Young-diagram inequalities for the SU(5) chain of linked triangles

For each n ∈ ℤ, the sites aₙ, bₙ and cₙ have five states (colours), P swaps two sites, and

H = Σₙ [P(aₙ, bₙ) + P(bₙ, cₙ) + P(aₙ, cₙ) + P(cₙ, aₙ₊₁)].

Bound the ground-state energy per cell, e, in exact rationals.

Bounds and percentage ranges are rounded outwards (lower ends down, upper ends up), but values after ≈ are rounded to the nearest. The gap and percentages come from the printed bounds.

Averaged over n, let x = ⟨P(aₙ, bₙ) + P(bₙ, cₙ)⟩/2, y = ⟨P(aₙ, cₙ)⟩ and z = ⟨P(cₙ, aₙ₊₁)⟩, so that e = 2x + y + z. A block here is two groups of sites, with one coupling inside each and one between them. The sum P(A) of all swaps in a group equals Σ(column − row) over the boxes of its Young diagram, which has at most five rows and is written by row lengths. The swaps across are P(A; B) = P(A ∪ B) − P(A) − P(B), and α⊗β → γ gives the diagrams of A, B and A ∪ B. A block's lowest level, averaged over its images under the lattice's symmetries, is a linear inequality on the means, and a linear program combines these.

Single bonds give x ≥ −1, y ≥ −1 and z ≥ −1, so e ≥ −2 − 1 − 1 = −4. Such blocks of three, four, five or six gain nothing in x, y and z alone.

Bring in the uncoupled p = ⟨P(aₙ, aₙ₊₁) + P(cₙ, cₙ₊₁)⟩/2, which must cancel in the end:
- P(a₁, c₁, b₂, c₂, a₃; a₂) is least for [2111]⊗[1] → [21111], at −9 + 5 = −4, so x + y + z + 2p ≥ −4.
- 2P(a₁, a₂; c₁) − P(a₁, a₂) is least for [11]⊗[1] → [111], at 2(−3 + 1) − (−1) = −3, tied with [2]⊗[1] → [21], so 2y + 2z − p ≥ −3.
Then e = (9/5)x + (1/5)(x + y + z + 2p) + (2/5)(2y + 2z − p) ≥ −9/5 − 4/5 − 6/5 = −19/5 = −3.8. An optimal point is x = −1, y = −1, z = −4/5, p = −3/5.

Bring in the uncoupled q = ⟨P(bₙ, aₙ₊₁) + P(cₙ, bₙ₊₁)⟩/2, which must cancel in the end:
- 2P(a₁, c₁; b₁) − P(a₁, c₁) is least for [11]⊗[1] → [111], at 2(−3 + 1) − (−1) = −3, tied with [2]⊗[1] → [21], so 4x − y ≥ −3.
- 3P(a₁, b₁, a₂; c₁) − P(a₁, b₁, a₂) is least for [111]⊗[1] → [1111], at 3(−6 + 3) − (−3) = −6, tied with [21]⊗[1] → [211] and [3]⊗[1] → [31], so 2x + 3y + 3z − p − q ≥ −6.
- P(a₁, b₁, b₂, c₂; c₁, a₂) − P(c₁, a₂) is least for [1111]⊗[2] → [21111], at (−9 + 6 − 1) − 1 = −5, tied with [211]⊗[11] → [21111], [211]⊗[2] → [2211] and [22]⊗[2] → [222], so 2x + 2y − z + 2p + 2q ≥ −5.
- 2P(b₁, a₂; c₁) − P(b₁, a₂) is least for [11]⊗[1] → [111], at 2(−3 + 1) − (−1) = −3, tied with [2]⊗[1] → [21], so 2x + 2z − q ≥ −3.
Then e = (7/29)(4x − y) + (6/29)(2x + 3y + 3z − p − q) + (5/29)(2x + 2y − z + 2p + 2q) + (4/29)(2x + 2z − q) + (4/29)(2y + 2z − p) ≥ −21/29 − 36/29 − 25/29 − 12/29 − 12/29 = −106/29 ≈ −3.6552. An optimal point is x = −28/29, y = −25/29, z = −25/29, p = −13/29, q = −19/29.

All two-group blocks of up to six among seven consecutive sites (ordered a₁, b₁, c₁, a₂, …), with 12 unknowns, stay at −106/29. The uncoupled p and q were picked with hindsight, by trying subsets of the means in this program's certificate.

From above, take products of antisymmetrized blocks. A swap is −1 inside one, and between blocks its mean is the chance of equal colours. Periods of 1, 2, 3 and 4 cells were searched.
- Single sites, repeated every cell: give colour 1 to a₁, colour 2 to b₁ and colour 3 to c₁. Then x = 0, y = 0 and z = 0, so e ≤ 0.
- Pairs, repeated every four cells: antisymmetrize a₁b₁ in colours {1, 2}, c₁a₂ in colours {3, 4}, b₂c₂ in colours {1, 2}, a₃b₃ in colours {3, 4}, c₃a₄ in colours {1, 2} and b₄c₄ in colours {3, 4}. Then x = (−4×1 + 4×0)/8 = −1/2, y = 0 and z = (−2×1 + 2×0)/4 = −1/2, so e ≤ −3/2 = −1.5.
- Up to five sites, repeated every two cells: antisymmetrize a₁b₁c₁ in colours {1, 2, 3} and a₂b₂c₂ in colours {1, 4, 5}. Then x = −1, y = −1 and z = 1/9, so e ≤ −26/9 ≈ −2.8889.

Numerically, weighted clusters of 7 sites certify e ≥ −3.571 (0.2 s for the best cluster tried), and a matrix-product state of bond dimension 32 certifies e ≤ −3.327 (13 s). The gap between the rational bounds −106/29 and −26/9 is 0.766, about 19% of the best upper bound's depth below the infinite-temperature energy of 0.8. By the numerical bounds, the rational lower bound's own error is 10 to 43% of that gap.

The matrix-product state has x = −0.953, y = −0.885, z = −0.536, p = −0.130 and q = −0.221 (uncertified).